Bose–Hubbard model on the chain of linked squares at filling 3/4

Each site of the infinite chain of linked squares (rings ABAB, each joined to the next by a link between A sites) holds any number of bosons, n = b†b. An A site (1/2 of all) has 2 ring bonds and 1 link bond, and a B site has 2 ring bonds.
H = −Σ_ring K_ij − ½ Σ_link K_ij + Σ u_i, with K_ij = b_i†b_j + h.c. and u = 4n(n − 1), to which B sites add 6n.
Bound e, the lowest energy per site at mean density ⟨n⟩ = 3/4.

Bounds and percentage ranges are rounded outwards (lower ends down, upper ends up). Gaps and other percentages come from the printed numbers.

Anderson's bound writes H as a sum of overlapping cluster Hamiltonians h, each at least its lowest level. A chemical potential handles the density: replacing u by v = u − 4.08n shifts e by −3.06. Each h conserves N = Σ n, so small N can be diagonalized (levels at or near the minimum are rounded down, to certified floors). For the tail of large N, h is bounded by a sum of one-site floors, since ±K_ij ≤ n_i + n_j.
A ring bond, from A to B, has h = −K₁₂ + 0.4v₁ + ½v₂. On |0, 2⟩, |1, 1⟩, |2, 0⟩ it is [5.92, −√2, 0; −√2, −0.672, −√2; 0, −√2, −0.064]. For N = 0…3 the lowest levels are 0, −1.973, −1.9731, −0.54. For whole n the floor is 1.6n² − 4.232n ≥ 3n − 8.064 on A and 2n² − 2.04n ≥ 3n − 3.04 on B, so h ≥ 3N − 11.104, which is at least 0.896 from N = 4 on.
A link bond has h = −½K₁₂ + 0.2(v₁ + v₂). On |1, 1⟩, |2, 0⟩ (symmetrized) it is [−1.632, −1; −1, −0.032]. For N = 0…3 the lowest levels are 0, −1.316, −2.1127, −2.02. For whole n the floor is 0.8n² − 2.116n ≥ 0.3n − 1.632 on each end, so h ≥ 0.3N − 3.264, which is at least −2.064 from N = 4 on.
So e ≥ 3.06 − 1.9731 + 1/4 × (−2.1127) ≥ 0.558.

For the star of bonds around an A site, let h be 0.98u − 4.21n at the centre, plus the mean of u − 4.12n − 2K over its 2 ring neighbours, plus 0.02u + 0.09n − 0.25K for its link neighbour. For N = 0…6 the lowest levels are 0, −4.585, −4.851, −4.8571, −4.705, −4.405, −3.964, and none is below −3.383 from there to N = 9. For whole n the floor is 3.92n² − 10.38n ≥ 0.6n − 7.06 on the centre, 2n² − 2.06n ≥ 0.6n − 0.66 on each of 2 tips and 0.08n² − 0.24n ≥ 0.6n − 2.2 on one tip, so h ≥ 0.6N − 10.58, which is at least −4.58 from N = 10 on. The stars add up to H with u replaced by u − 4.12n, so e ≥ 3.09 + 1/2 × (−4.8571) ≥ 0.661.

Trial states bound e from above. The best Gutzwiller product of one-site states that was found has probabilities P(0), P(1), … ≈ 0.049, 0.768, 0.178, 0.005, <0.001, … with |⟨b⟩| = 0.77 on A, and 0.651, 0.337, 0.012, <0.001, … with |⟨b⟩| = 0.56 on B. From its unrounded amplitudes, on-site energy 1.9 and hopping −1.005 give e ≤ 0.895. Products of clusters of 2 sites, holding 1/2 of the ring bonds, give 0.854. Matrix-product states of bond dimension 2, 4, 8 and 12 give 0.800, 0.765, 0.757 and 0.756.

In the table, a cluster's bonds first have equal weights within a class, each with its share of its ends. Then each u, n and bond gets its own weight. The chemical potential is optimized for every entry. Sectors up to the listed N (lower for a row's smaller clusters) are certified one by one, on symmetric states, which hold the lowest level by Perron–Frobenius. A double star is a bond and every bond that touches it. 'With all neighbours' adds every adjacent site, and all bonds among them. A ball of radius 2 has the sites within two steps of one, and their bonds. An asterisk means that the tail's floor is reached, so a higher N could do better. Gaps from the reweighted bounds to 0.756 are relative to T = 1.12, the size of the hopping energy in the matrix-product state.
clusters | sites | N ≤ | states in the largest sector | e ≥ (equal) | e ≥ (reweighted) | gap | seconds
bonds | 2, 2 | 24 | 25 | 0.558 | 0.565 | 17% | 0.2
stars | 4, 3 | 8 | 95 | 0.652 | 0.661* | 8.5% | 0.2
4-rings + link bonds | 4, 2 | 8 | 55 | 0.627 | 0.630 | 11% | 0.09
double stars | 5, 6 | 15 | 2508 | 0.691 | 0.710 | 4.1% | 4
bonds with all neighbours | 5, 6 | 15 | 2508 | 0.697 | 0.711 | 4.0% | 2
4-rings with all neighbours | 6 | 15 | 4476 | 0.718 | 0.722 | 3.0% | 1
balls of radius 2 | 7, 6 | 14 | 13266 | 0.709 | 0.727 | 2.6% | 4

Once averaged over the lattice's symmetries, a state has the same ⟨n⟩, ⟨u⟩ and ⟨K⟩ throughout each class, and reweighting exploits that. The optimum of the equally weighted balls of radius 2 has these uncertified averages:
part | averages | its best share of the class's u or K
α: 1 A site of degree 3 | ⟨n⟩ = 1.12, ⟨u⟩ = 1.41 | 0.54
β: 2 B sites of degree 2 | ⟨n⟩ = 0.39, ⟨u⟩ = 2.42 | 0.78
γ: 1 A site of degree 3 | ⟨n⟩ = 1.15, ⟨u⟩ = 1.64 | 0.29
δ: 1 A site of degree 2 | ⟨n⟩ = 1.13, ⟨u⟩ = 1.43 | 0.13
ε: 2 B sites of degree 1 | ⟨n⟩ = 0.41, ⟨u⟩ = 2.52 | 0.17
2 ring bonds α–β | ⟨K⟩ = 1.01 | 0.53
1 link bond α–γ | ⟨K⟩ = 0.99 | 0.96
2 ring bonds β–δ | ⟨K⟩ = 1.04 | 0.20
2 ring bonds γ–ε | ⟨K⟩ = 1.12 | 0.22
ζ: 2 B sites of degree 2 | ⟨n⟩ = 0.36, ⟨u⟩ = 2.21 | 0.05
η: 2 A sites of degree 3 | ⟨n⟩ = 1.11, ⟨u⟩ = 1.37 | 0.04
κ: 2 A sites of degree 1 | ⟨n⟩ = 1.03, ⟨u⟩ = 0.72 | <0.01
4 ring bonds ζ–η | ⟨K⟩ = 0.97 | 0.05
2 link bonds η–κ | ⟨K⟩ = 1.22 | 0.04
After reweighting, ⟨u⟩ = 1.30 to 1.42 on A sites, ⟨u⟩ = 2.35 on B sites, ⟨K⟩ = 1.01 on ring bonds and ⟨K⟩ = 1.18 on link bonds. Leaving the weights of n, of u or of the bonds unoptimized gives 0.721, 0.719 or 0.715. With all weights free, also making equivalent sites agree on every P(n) up to n = 4 adds nothing visible. Thus 0.727 ≤ e ≤ 0.756, and the Gutzwiller bound is too high by 12% to 15% of T.

With the hopping scaled by s, using reweighted 4-rings with all neighbours:
s | e ≥ | Gutzwiller e ≤ | its largest |⟨b⟩|
1/4 | 1.423 | 1.458 | 0.52
1/2 | 1.238 | 1.325 | 0.56
3/4 | 0.997 | 1.130 | 0.69
5/4 | 0.421 | 0.629 | 0.83
3/2 | 0.101 | 0.336 | 0.87
2 | −0.586 | −0.312 | 0.91
As e is concave in s, the true hopping energy at s = 1 is at least (0.101 − 0.756)/0.5 = −1.31 and at most (0.756 − 1.238)/0.5 = −0.964.